Ground-state phase diagram of the hard-core lattice gas on the chain

The infinite chain has a site at every integer x, and R is the distance between two sites. Each site has an occupation n = 0 or 1, and H = Σ V nᵢnⱼ − Σ μ nᵢ, counting each pair once, with couplings labelled by symmetry class. No two particles may form a pair of class 1, 2, 3 or 4.

class | R² | example | pairs per site
1 | 1 | 0 to 1 | 1
2 | 4 | 0 to 2 | 1
3 | 9 | 0 to 3 | 1
4 | 16 | −3 to 1 | 1
5 | 25 | −4 to 1 | 1
6 | 36 | −4 to 2 | 1
7 | 49 | −5 to 2 | 1

Bound the ground-state energy per site, E₀, for all real V₅, V₆, V₇ and μ.

With spatial averages θ = ⟨n⟩ and P = ⟨nᵢnⱼ⟩, the energy per site is E = −μθ + V₅P₅ + V₆P₆ + V₇P₇. An inequality that holds in every state of a small cluster can be averaged over all the cluster's symmetry images. That makes it a linear constraint on these moments in any configuration, periodic or not. Below, a, b, c, … are the values on a cluster's sites, in order, and brackets give the classes of their pairs.

On the straight row a at −5, b at 0, c at 1, d at 2 [bc, bd, cd excluded; ab in class 5; ac in 6; ad in 7], the integer N = b+c+d−a has ⟨N⟩ = 2θ and ⟨N²⟩ = 4θ − 2P₅ − 2P₆ − 2P₇, so N(N−1) ≥ 0 gives L₁ = θ − P₅ − P₆ − P₇ ≥ 0.
On the straight row a at −3, b at −2, c at −1, d at 0, e at 1, f at 2, g at 3, k at 4 [ab, ac, ad, ae, bc, bd, be, bf, cd, ce, cf, cg, de, df, dg, dk, ef, eg, ek, fg, fk, gk excluded; af, bg, ck in 5; ag, bk in 6; ak in 7], N = a+b+c+d+e+f+g+k has ⟨N⟩ = 8θ and ⟨N²⟩ = 8θ + 6P₅ + 4P₆ + 2P₇, so (N−1)(N−2) ≥ 0 gives L₂ = 1 − 8θ + 3P₅ + 2P₆ + P₇ ≥ 0.

These, with the obvious P₅ ≥ 0, P₆ ≥ 0 and P₇ ≥ 0, enclose a polytope with 5 vertices. As E is linear, its least value at a vertex bounds E₀ from below.

vertex | k with Lₖ = 0 | θ | P₅ | P₆ | P₇ | E
I | 1 | 0 | 0 | 0 | 0 | 0
II | 1, 2 | 1/5 | 1/5 | 0 | 0 | (V₅ − μ)/5
III | 1, 2 | 1/6 | 0 | 1/6 | 0 | (V₆ − μ)/6
IV | 1, 2 | 1/7 | 0 | 0 | 1/7 | (V₇ − μ)/7
V | 2 | 1/8 | 0 | 0 | 0 | −μ/8

Periodic structures realize these:
I: the empty lattice.
II: particles only where x ≡ 0 mod 5 (5-site cell).
III: particles only where x ≡ 0 mod 6 (6-site cell).
IV: particles only where x ≡ 0 mod 7 (7-site cell).
V: particles only where x ≡ 0 mod 8 (8-site cell).

As all 5 are realized, the bound is always exact. A realized vertex is a ground state wherever no adjacent vertex (in brackets) is lower, for example:
III: μ ≥ V₆ (I), 6V₅ ≥ 5V₆ + μ (II), 6V₇ + μ ≥ 7V₆ (IV), μ ≥ 4V₆ (V).
IV: μ ≥ V₇ (I), 7V₅ ≥ 5V₇ + 2μ (II), 7V₆ ≥ 6V₇ + μ (III), μ ≥ 8V₇ (V).
V: μ ≥ 0 (I), 8V₅ ≥ 3μ (II), 4V₆ ≥ μ (III), 8V₇ ≥ μ (IV).

The last table starts from the box in which each moment has its own range, and admits the Lₖ by cluster size. It counts the region's vertices and those that a structure realizes. The searches whose results were kept took 0.01 s, with candidate clusters and inequalities already listed.

inequalities | vertices | realized | relative volume
none | 16 | 1 | 40300
up to 4 sites | 5 | 1 | 1680
up to 8 sites | 5 | 5 | 1.00